The ground-state spin of spins 1/2 and 1 on an 11-site fragment of the face-centred cubic lattice

Sites 1…5, 7…11 have spin s = 1/2; site 6 has spin s = 1. H = Σ J Sᵢ·Sⱼ over 18 bonds:
J = 3 on 2–5, 3–7, 5–9, 7–10
J = 2 on 1–2, 1–5, 2–6, 3–4, 3–6, 4–7, 5–6, 5–8, 6–7, 6–9, 6–10, 7–11, 8–9, 10–11
Without diagonalizing, which total spin from 0 to 6 has the least energy E(S)? M is the total Sᶻ.

Bounds are rounded outwards (lower ones down, upper ones up). Differences and the percentage come from the printed bounds.

Lieb–Mattis fails on the loop 1–2–5–1, with its 3 antiferromagnetic bonds. A best collinear state turns 2, 3, 5, 7, 9, 10 down and frustrates 2–5, 3–7, 5–9, 7–10, for an energy −13 + 2×3 = −7 and |M| = 0.

S(A) sums the spins on the sites A, and a ⊗ b → c gives the sizes of two spins and of their sum. In a coupled state Sᵢ acts as gᵢS(A) (projection theorem), with g = 1 at first. Joining A to B adds the energy K times the product S(A)·S(B), where K = Σ J gᵢgⱼ over the bonds between them:
  Align S(1,8) to 1: g = 1/2.
  Align S(2,3,9,10) to 2: g = 1/4.
  Align S(4,11) to 1: g = 1/2.
  S(1,8) with S₅, 1 ⊗ 1/2 → 1/2: product (0.75 − 2 − 0.75)/2 = −1, K = 2×2×(1/2) = 2, energy −2; g scales by (2 − 1)/0.75 = 4/3 and −1/3.
  S(4,11) with S₇, 1 ⊗ 1/2 → 1/2: product (0.75 − 2 − 0.75)/2 = −1, K = 2×2×(1/2) = 2, energy −2; g scales by (2 − 1)/0.75 = 4/3 and −1/3.
  S(1,5,8) with S₆, 1/2 ⊗ 1 → 3/2: product (3.75 − 0.75 − 2)/2 = 0.5, K = 2×(−1/3) = −2/3, energy −1/3; g scales by (0.75 + 0.5)/3.75 = 1/3 and 2/3.
  S(1,5,6,8) with S(2,3,9,10), 3/2 ⊗ 2 → 1/2: product (0.75 − 3.75 − 6)/2 = −4.5, K = 2×2×(2/9)×(1/4) + 2×3×(−1/9)×(1/4) + 4×2×(1/4)×(2/3) = 25/18, energy −6.25; g scales by (3.75 − 4.5)/0.75 = −1 and 2.
  S(1,2,3,5,6,8,9,10) with S(4,7,11), 1/2 ⊗ 1/2 → 0: product (0 − 0.75 − 0.75)/2 = −0.75, K = 2×2×(1/2)×(2/3) + 2×3×(−1/3)×(1/2) + 2×(−2/3)×(−1/3) = 7/9, energy −7/12.
So min E ≤ −2×2 − 1/3 − 6.25 − 7/12 = −67/6, with S = 0. A matrix-product state certifies E(0) ≤ −12.05. Any sector with a lower bound above that is out.

Split H − (176/23)M into solvable pieces, whose minima add up to a lower bound. M′ is a piece's own M:
  (16/23) S₁·S₂ − (16/23)M′ is least at 1/2 ⊗ 1/2 → 0: (16/23)×(−3/4) − (16/23)×0 = −12/23; likewise S₃·S₄, S₈·S₉ and S₁₀·S₁₁
  (16/23) S₅·S(1,2,8,9) − (40/23)M′ is least at 1/2 ⊗ 2 → 3/2: (16/23)×(−3/2) − (40/23)×(3/2) = −84/23; likewise S₇·S(3,4,10,11)
  (11/46) S₆·S(2,3) − (11/23)M′ is least at 1 ⊗ 1 → 1: (11/46)×(−1) − (11/23)×1 = −33/46; likewise S₆·S(2,10), S₆·S(3,9) and S₆·S(9,10)
  (4/23) S₆·S(2,3,9) − (10/23)M′ is least at 1 ⊗ 3/2 → 3/2: (4/23)×(−1) − (10/23)×(3/2) = −19/23; likewise S₆·S(2,3,10), S₆·S(2,9,10) and S₆·S(3,9,10)
  (15/23) S(1,2,5)² − (45/23)M′ is least at spin 1/2: (15/23)×(3/4) − (45/23)×(1/2) = −45/92; likewise S(3,4,7)², S(5,8,9)² and S(7,10,11)²
  (1/2) S(2,5,6)² − M′ is least at spin 0: (1/2)×0 − 1×0 = 0; likewise S(3,6,7)², S(5,6,9)² and S(6,7,10)²
Bonds in several pieces get their full J: 30/23 + 16/23 = 2 on 1–2, 1–5; 30/23 + 1 + 16/23 = 3 on 2–5; 1 + 2×11/46 + 3×4/23 = 2 on 2–6; 2×1 = 2 on 5–6 (and bonds equivalent by symmetry). The pieces' fields total 45/23 + 40/23 + 16/23 = 101/23 on 1, 4, 8, 11; 45/23 + 40/23 + 1 + 16/23 + 2×11/23 + 3×10/23 = 176/23 on 2, 3, 9, 10; 2×45/23 + 40/23 + 2×1 = 176/23 on 5, 7; 4×1 + 4×11/23 + 4×10/23 = 176/23 on 6. The field missing on single spins costs at most 4×(75/23)×(1/2) = 150/23. Subtract the squares' s(s+1) terms, 296/23. The sum is −4×12/23 − 2×84/23 − 4×33/46 − 4×19/23 − 4×45/92 − 150/23 − 296/23 = −849/23, so at M = S, E(S) ≥ −849/23 + (176/23)S. That reaches −12.05 at S ≈ 3.25, and excludes S ≥ 4.

A moment bound minimizes ⟨H⟩ requiring only ⟨O†O⟩ ≥ 0 for spin polynomials O of a given degree (at degree 3, scalars and vectors on connected sites), and that S² acts as S(S+1) in the moments used. Optimality adds two facts about a sector's lowest state: ⟨[H, Sᵢ·Sⱼ×Sₖ]⟩ = 0, and ⟨[O, [H, O]]⟩ ≥ 0 for O = Σ c Sᵢ·Sⱼ. Certified bounds on E(S) (costs are for S = 0), with a dash where one wasn't run:
S | multiplets | degree 1 (15 moments, <0.1 s) ≥ | degree 2 (200, 0.2 s) ≥ | + optimality (200, 0.3 s) ≥ | + degree 3 (594, 0.9 s) ≥ | trial ≤
0 | 90 | −18.877 | −12.178 | −12.137 | −12.054 | −12.050
1 | 207 | −19.458 | −12.031 | −11.941 | −11.633 | −11.572
2 | 200 | −19.066 | −11.103 | – | – | –
3 | 119 | −17.724 | −8.412 | – | – | –
The spins not listed are already excluded.

Degree 1 removes none; degree 2 removes S = 1, 2 and 3. E(0) is enclosed to 0.004 (0.033% of 12.05). So the ground state has S = 0, as the collinear state suggests. The lowest level of another spin lies between −11.633 + 12.05 = 0.417 and −11.572 + 12.054 = 0.482 higher. In H − hM, no higher spin crosses before h = 0.417.

Uncertified, symmetrized ⟨Sᵢ·Sⱼ⟩ at S = 0 in the last relaxation (trial state in brackets), for one bond of each symmetry class: −0.52 (−0.52) on 1–2, −0.40 (−0.40) on 1–5, 0.22 (0.22) on 2–5, −0.62 (−0.62) on 2–6, −0.58 (−0.58) on 5–6.